Zero-point energy of ²⁴Mg³²S⁻ from local energies

The ²Σ⁺ state of ²⁴Mg³²S⁻, not rotating and with electron spin ignored, is modelled in cm⁻¹ on the whole line by

H = −4.441 d²/dx² + V, V = 12190y² + 2700y³ + 700y⁴, y = 1 − e⁻ˣ < 1.

Here x = 1.9(r − 2.23) for a bond length r in Å, and the reduced mass 13.704 u gives the kinetic coefficient K = 4.441. V was fitted to B3LYP/def2-TZVPPD energies from 1.98 to 2.65 Å (rms error 2 cm⁻¹ about its unrounded minimum) and made to keep a single well outside that range; the rounded numbers define H.

Enclose the lowest eigenvalue E₀, and test the spectroscopic formulas for ²⁴Mg³²S⁻ against it. All claims are about this model, not about experiment.

Bounds, including any figure marked "at least", are rounded outwards (lower ones down, upper ones up). Slacks and percentages come from the printed numbers.

Expanding, V = 12190(x² − 0.7785x³ + 0.3085x⁴ + …). Perturbation theory then gives levels Y₀₀ + ωₑ(v + ½) − ωₑxₑ(v + ½)², with ωₑ = 2√(4.441·12190) = 465.34198, ωₑxₑ = 2.99150 and Dunham's constant Y₀₀ = −0.07498.

A Morse curve D(y − η)² has levels (2v + 1)√(KD)(1 − η) − K(v + ½)². With D = 9621 and η = −0.0035, V minus that curve is about −0.1179 − 67.35y + 2569y² + 2700y³ + 700y⁴, which is at least −0.56 (lowest at y = 0.013). So

E₀ ≥ √(4.441·9621)·1.0035 − 4.441/4 − 0.56 ≥ 205.75.

For A = d/dx + W(y), H = K A†A + U with U = V − KW² + K(1 − y)dW/dy, so E₀ ≥ min U. A linear W repeats the Morse comparison. A term wy² in W would cancel the 2700y³ at w ≈ 5.81, and keeps U bounded below for |w| < √(700/4.441) = 12.6. Take

W = −0.3892 + 52.35y + 5.79y²,
U ≈ 231.814 − 0.0922y − 12.07y² + 7.808y³ + 551.1y⁴.

U has minima 231.748 at y = −0.108 and 231.747 at y = 0.101, so E₀ ≥ 231.74. That removes 99.6% of the Morse bound's slack. It is still 0.11 under the best upper bound below, 231.8491492. In an uncertified grid solution the discarded K⟨A†A⟩ accounts for 0.00012 cm⁻¹, and the rest is the mean of U above the bound.

From above, take φ = exp(−52.06x − 52.4e⁻ˣ). Integrating by parts, 104.8⟨yⁿ⁺¹⟩ = (0.68 − n)⟨yⁿ⟩ + n⟨yⁿ⁻¹⟩, so ⟨y⟩ = 0.006489, ⟨y²⟩ = 0.009522172, ⟨y³⟩ = 3.89×10⁻⁶ and ⟨y⁴⟩ = 0.0002725. The kinetic energy is 4.441·52.06/2, and

E₀ ≤ ⟨H⟩ ≈ 115.5992 + 116.0753 + 0.0105 + 0.1907, at most 231.876.

The local energy Hφ/φ ≈ 232.195 − 74.47y − 3.92y² + 2700y³ + 700y⁴ has variance σ² = 37.521. Also V ≥ 9690(y + 0.011)² − 6, which puts E₁ above 613.1. Temple's inequality, E₀ ≥ ⟨H⟩ − σ²/(E₁ − ⟨H⟩), then lowers ⟨H⟩ by 37.521/(613.1 − 231.876) ≈ 0.0984, to E₀ ≥ 231.777.

Now multiply φ by a polynomial F(y). Any positive ψ gives Barta's bound E₀ ≥ min Hψ/ψ, which is the factorization with W = −ψ′/ψ; a linear program chooses F for it. Temple's bound uses the F of lowest energy (Ritz's). Each slack is the distance below 231.8491492, relative to the anharmonic shift |E₀ − ωₑ/2| = 0.822.

degree ≤ | Barta | slack | Temple | slack | Ritz (upper) | time
0 | −15926.48 | 1970000% | 231.777 | 8.8% | 231.876 | 200 ms
2 | −8346.81 | 1040000% | 231.782 | 8.2% | 231.875 | 400 ms
4 | −3559.00 | 461000% | 231.84891 | 0.029% | 231.849190 | 500 ms
6 | −600.74 | 101000% | 231.8491463 | 0.00035% | 231.8491496 | 800 ms
8 | 231.74 | 13% | 231.8491490 | 2.4×10⁻⁵% | 231.8491492 | 900 ms

Barta's certificate for degree ≤ 6 is F = 1 + 7.195y + 25.454y² + 45.4y³ + 42.59y⁴ + 19.89y⁵ + 3.7y⁶. Its local energy dips to −600.737 at y = −2.792, −578.043 at y = −1.463, −589.294 at y = −0.733 and −591.930 at y = −0.187, while φ has an rms width of 0.097 in y. Sturm's theorem shows that neither F nor (H + 600.74)(Fφ)/φ has a root with y ≤ 1.

No Barta bound in the table passes Temple's for φ alone. For ²⁴Mg³²S⁻ the best enclosure is 231.8491490 ≤ E₀ ≤ 231.8491492 cm⁻¹. Hence ωₑ/2 = 232.671 is too high by at least 0.82, ωₑ/2 − ωₑxₑ/4 = 231.9231 is too high by at least 0.073 and ωₑ/2 − ωₑxₑ/4 + Y₀₀ = 231.84814 is too low by at least 0.0010.

Gaps and ratios use the printed bounds unless stated. Intermediate decimals and uncertified values are each rounded from full precision, but the tested formulas use the printed constants. The final lower bound is the table's at degree 8, and the worked certificates are lower rungs.